Free energy of the two-species Widom–Rowlinson gas on a three-dimensional net with coordination 2, 3, 4 and 5

The infinite net has sites A, B, C and D in each cell (x,y,z). The bonds are A–B, A–D(0,0,−1), B–C(0,−1,0), B–D, B–D(1,0,0), C–D, C–D(1,0,0) and their translates, where a bare letter means cell 0. Each site is empty (0, with n = 0) or holds a particle a or b (n = 1). cᵢⱼ is 1 for two particles of different species and otherwise 0. The Boltzmann weight has a factor (1 − cᵢⱼ) for each bond and (1/2)^nᵢ for each site. Z sums these weights on a box of N sites with free boundaries. Bound p = lim (ln Z)/N, which is −βf per site.

Bounds are rounded outwards (lower ones down, upper ones up), and the gaps between them come from the printed numbers.

Give the states 0, a, b independent probabilities (1/2, 1/4, 1/4) on A and C; (1, 0, 0) on B and D, which breaks no exclusion. By Gibbs–Bogoliubov, p is at least any state's entropy plus its mean log weight, here 0.51986 + (1/4) ln(1/2), so p ≥ 0.3465.

Order the sites by z, then y, then x, then letter, and write the weight as a product of one factor W per site, which depends on that site and on a few earlier ones, its shield. Summing over the last site turns its W into a number R(shield), and so on backwards, so each site multiplies Z by between min R and max R. Moving a positive factor from some sites in one W to their translates in another leaves p unchanged, and can make R more even. Each site is numbered 0, and its shield 1, 2, … is the first k of its list, but always includes those before the semicolon, with which it interacts.
A: D(0,0,−1); C(0,−1,0), C(−1,0,0), B(−1,0,0), C(1,−1,0), D(1,0,−1), C(2,−1,0)
B: A, C(0,−1,0); C(−1,0,0), B(−1,0,0), C(1,−1,0), D(1,0,−1), C(2,−1,0)
C: B, C(−1,0,0), B(−1,0,0), C(1,−1,0), D(0,1,−1), D(1,0,−1), C(2,−1,0)
D: C, B, C(−1,0,0), B(−1,0,0); D(−1,0,0), D(0,−1,0), D(1,−1,0)
Shield states are listed up to permuting the species. States that break an exclusion within the shield cannot occur, and are left out.

With nothing moved, only the sites that interact with site 0 matter.
A: W = (1 − c₀₁) · (1/2)^n₀, so R(0) = 1 + 2×1/2 = 2, R(a) = 1 + 1/2 = 3/2.
B: W = (1 − c₀₁)(1 − c₀₂) · (1/2)^n₀, so R(00) = 1 + 2×1/2 = 2, R(0a) = R(a0) = R(aa) = 1 + 1/2 = 3/2, R(ab) = 1.
C: W = (1/2)^n₀, and R = 1 + 2×1/2 = 2 always.
D: W = (1 − c₀₁)(1 − c₀₂)(1 − c₀₃)(1 − c₀₄) · (1/2)^n₀, so R(0000) = 1 + 2×1/2 = 2, R(000a) = R(00a0) = R(00aa) = R(0a00) = R(0a0a) = R(0aa0) = R(0aaa) = R(a000) = R(a00a) = R(a0a0) = R(a0aa) = R(aa00) = R(aa0a) = R(aaa0) = R(aaaa) = 1 + 1/2 = 3/2, and otherwise R = 1.
Hence 3/2 × 1 × 2 × 1 ≤ e^(4p) ≤ 2 × 2 × 2 × 2, and 0.274 ≤ p ≤ 0.694.

At k = 0, move factors from 1 of A to 0 of D; 2 of B to 0 of C; 2 of D to 0 of B; 4 of D to 0 of B and 3 of D to 0 of C.
A: W = (1 − c₀₁) · (1/2)^n₀ · (4/3)^n₁, and R = 1 + 2×1/2 = 2 always.
B: W = (1 − c₀₁)(1 − c₀₂) · (1/2)^n₀ · (4/3)^n₂ · (8/9)^(2n₀), so R(00) = 1 + 2×32/81 = 145/81, R(0a) = R(aa) = 4/3 + 128/243 = 452/243, R(a0) = 1 + 32/81 = 113/81, R(ab) = 4/3.
C: W = (1/2)^n₀ · (3/4)^n₀ · (8/9)^n₀, and R = 1 + 2×1/3 = 5/3 always.
D: W = (1 − c₀₁)(1 − c₀₂)(1 − c₀₃)(1 − c₀₄) · (1/2)^n₀ · (3/4)^n₀ · (9/8)^(n₂ + n₃ + n₄). The 41 sums run from R(a00b) = 1.125 to R(0aaa) = 1.424 + 0.534 = 1.958.
Hence, rounding outwards, 2 × 4/3 × 5/3 × 1.125 ≤ e^(4p) ≤ 2 × 452/243 × 5/3 × 1.958, and 0.402 ≤ p ≤ 0.625.

At k = 1, move factors from 1 of A to 0 of D; 2 of B to 0 of C; 4 of D to 0 of B; 3 of D to 0 of C; 3,4 of D to 0,1 of C and 1,2 of D to 0,1 of C.
A: W = (1 − c₀₁) · (1/2)^n₀ · (4/3)^n₁, and R = 1 + 2×1/2 = 2 always.
B: W = (1 − c₀₁)(1 − c₀₂) · (1/2)^n₀ · (4/3)^(−n₀ + n₂), so R(00) = 1 + 2×3/8 = 7/4, R(0a) = R(aa) = 4/3 + 1/2 = 11/6, R(a0) = 1 + 3/8 = 11/8, R(ab) = 4/3.
C: W = (1/2)^n₀ · (3/4)^(c₀₁ + 2n₀ − n₀n₁), so R(0) = 1 + 2×9/32 = 25/16, R(a) = 1 + 3/8 + 9/32 = 53/32.
D: W = (1 − c₀₁)(1 − c₀₂)(1 − c₀₃)(1 − c₀₄) · (1/2)^n₀ · (3/4)^(−c₁₂ + n₀ − n₃ + n₃n₄ − n₄). The 41 sums run from R(00ab) = 4/3 to R(000a) = 4/3 + 1/2 = 11/6.
Hence 2 × 4/3 × 25/16 × 4/3 ≤ e^(4p) ≤ 2 × 11/6 × 53/32 × 11/6, and 0.428 ≤ p ≤ 0.603.

Next, arbitrary moved factors are optimized for each side separately, the lower one by a local search. The upper bound is then the Markov entropy decomposition, which replaces the entropy per site by that of a site given its shield. Gaps are relative to Δ ≈ 0.529, the midpoint of the best bounds.
k | shield states | p ≥ | p ≤ | gap/Δ | time
0 | 49 | 0.495 | 0.601 | 20% | 0.2 s
1 | 50 | 0.502 | 0.581 | 15% | 0.2 s
2 | 56 | 0.513 | 0.562 | 9.3% | 0.2 s
3 | 83 | 0.518 | 0.546 | 5.3% | 0.3 s
4 | 164 | 0.523 | 0.534 | 2.1% | 0.3 s
5 | 443 | 0.5284 | 0.5307 | 0.43% | 0.6 s
6 | 1,325 | 0.5288 | 0.5301 | 0.25% | 2 s
7 | 3,971 | 0.5289 | 0.5300 | 0.21% | 20 s

The Bethe approximation, 0.5289, is not excluded by the bounds. At k = 5, the upper bound is 0.694 with nothing moved, 0.6009 with one-site factors, 0.5404 with pairs, 0.5320 with triples and 0.5307 with four-site factors, as with all factors.

The local distribution that attains the k = 7 upper bound has, uncertified, ⟨nᵢ⟩ = 0.338, against 0.250 in the product state. With the weight (1/2)^(nᵢ) changed to w^(nᵢ), w = 5/11 gives p ≤ 0.4985 and w = 11/20 gives p ≤ 0.5629. As p is convex in ln w, with slope ⟨nᵢ⟩, chords to p ≥ 0.5289 prove 0.318 ≤ ⟨nᵢ⟩ ≤ 0.357, averaged over sites. For the entropy s = p − ⟨nᵢ⟩ ln(1/2) that means 0.749 ≤ s ≤ 0.778, out of ln 3 = 1.099.